A stack of four layers of electrons

Fermions with the Coulomb interaction fill parallel planes, each with density 1/(πr_s²) and a neutralizing background in that plane, with no tunnelling. In Hartree units, we bound the ground-state energy per particle, ε, for d = 4, 10 and 30.

Layer | Height z | Charge | r_s | Flavours | Principal masses
1 | 0 | −1 | 8 | 2 | 1, 2
2 | d | −1 | 10 | 2 | 1
3 | 2d | −1 | 15 | 4 | 5, 25
4 | 3d | −1 | 8 | 4 | 1, 5

Bounds on ε are rounded outwards (lower ones down, upper ones up). Gaps and the trial's gain come from the printed numbers.

A layer with ν flavours has kinetic energy at least t = 1/(ν m r_s²), and its Fermi sea has the exchange energy −8/(3π√ν r_s), with m the masses' geometric mean and exchange reduced by the ellipse. From above, each layer is independently a sea, a polarized sea or a crystal (a polarized determinant of Gaussians on a triangular lattice). Let x be its share of the particles.

Layer | Share x | t | Exchange | Best state | Kinetic | Potential
1 | 225/658 | 0.005524 | −0.0745 | crystal | 0.02029 | −0.12178
2 | 144/658 | 0.005000 | −0.0600 | crystal | 0.01731 | −0.09742
3 | 64/658 | 0.0000994 | −0.0272 | crystal | 0.00280 | −0.07110
4 | 225/658 | 0.001747 | −0.0510 | crystal | 0.01623 | −0.12178
So Σxt = 0.003590 and ε ≤ −0.0949.

From below (Onsager, Lieb–Narnhofer), smear each charge of layer i, and its background, over a ball of radius Rᵢ, and let zᵢⱼ be the layers' distances. By Newton's theorem that can only lower repulsion. The smeared energy is positive, once the self-energies 3x/(5R) are added. A sheet's potential is −2πn|z|, so unsmearing the backgrounds costs xᵢ⟨|zᵢⱼ + h − h′| − zᵢⱼ⟩/r_s,j² for each ordered pair of layers, h and h′ being heights in their balls. Within a layer that's 18xR/(35r_s²). For hollow shells 3/5 and 18/35 become 1/2 and 2/3.

d = 4 | 1 | 2 | 3 | 4
R | 7.1 | 6.7 | 6.9 | 7.5
R/r_s | 0.89 | 0.67 | 0.46 | 0.94
self-energy | 0.028897 | 0.019598 | 0.008458 | 0.027356
own background | 0.019509 | 0.007541 | 0.001534 | 0.020608
The overlap 1–2 (7.1 + 6.7 > 4) costs 0.005883, 3–4 (6.9 + 7.5 > 4) costs 0.002938, 2–3 (6.7 + 6.9 > 4) costs 0.001605, 2–4 (6.7 + 7.5 > 8) costs 0.000676, 1–3 (7.1 + 6.9 > 8) costs 0.000270 and 1–4 (7.1 + 7.5 > 12) costs 0.000015. So ε ≥ 0.003590 − 0.084309 − 0.049192 − 0.011387, which certifies −0.1413.

d = 10 | 1 | 2 | 3 | 4
R | 8.2 | 9.2 | 10.3 | 8.4
R/r_s | 1.0 | 0.92 | 0.69 | 1.1
self-energy | 0.025020 | 0.014272 | 0.005666 | 0.024425
own background | 0.022532 | 0.010354 | 0.002290 | 0.023081
The overlap 1–2 (8.2 + 9.2 > 10) costs 0.000733, 3–4 (10.3 + 8.4 > 10) costs 0.000537 and 2–3 (9.2 + 10.3 > 10) costs 0.000438. So ε ≥ 0.003590 − 0.069383 − 0.058257 − 0.001708, which certifies −0.1258.

d = 30 | 1 | 2 | 3 | 4
R | 8.6 | 10.8 | 16.2 | 8.6
R/r_s | 1.1 | 1.1 | 1.1 | 1.1
self-energy | 0.023857 | 0.012158 | 0.003602 | 0.023857
own background | 0.023631 | 0.012155 | 0.003602 | 0.023631
No two layers' balls overlap. So ε ≥ 0.003590 − 0.063474 − 0.063019, which certifies −0.1230.

ε ≥ | d = 4 | d = 10 | d = 30
equal shells | −0.1480 (R = 5.6) | −0.1313 (R = 6.9) | −0.1297 (R = 7.5)
unequal shells | −0.1478 | −0.1309 | −0.1279
unequal balls | −0.1413 | −0.1258 | −0.1230
best gap/0.0985, the trial's gain over Σxt | 47% | 31% | 29%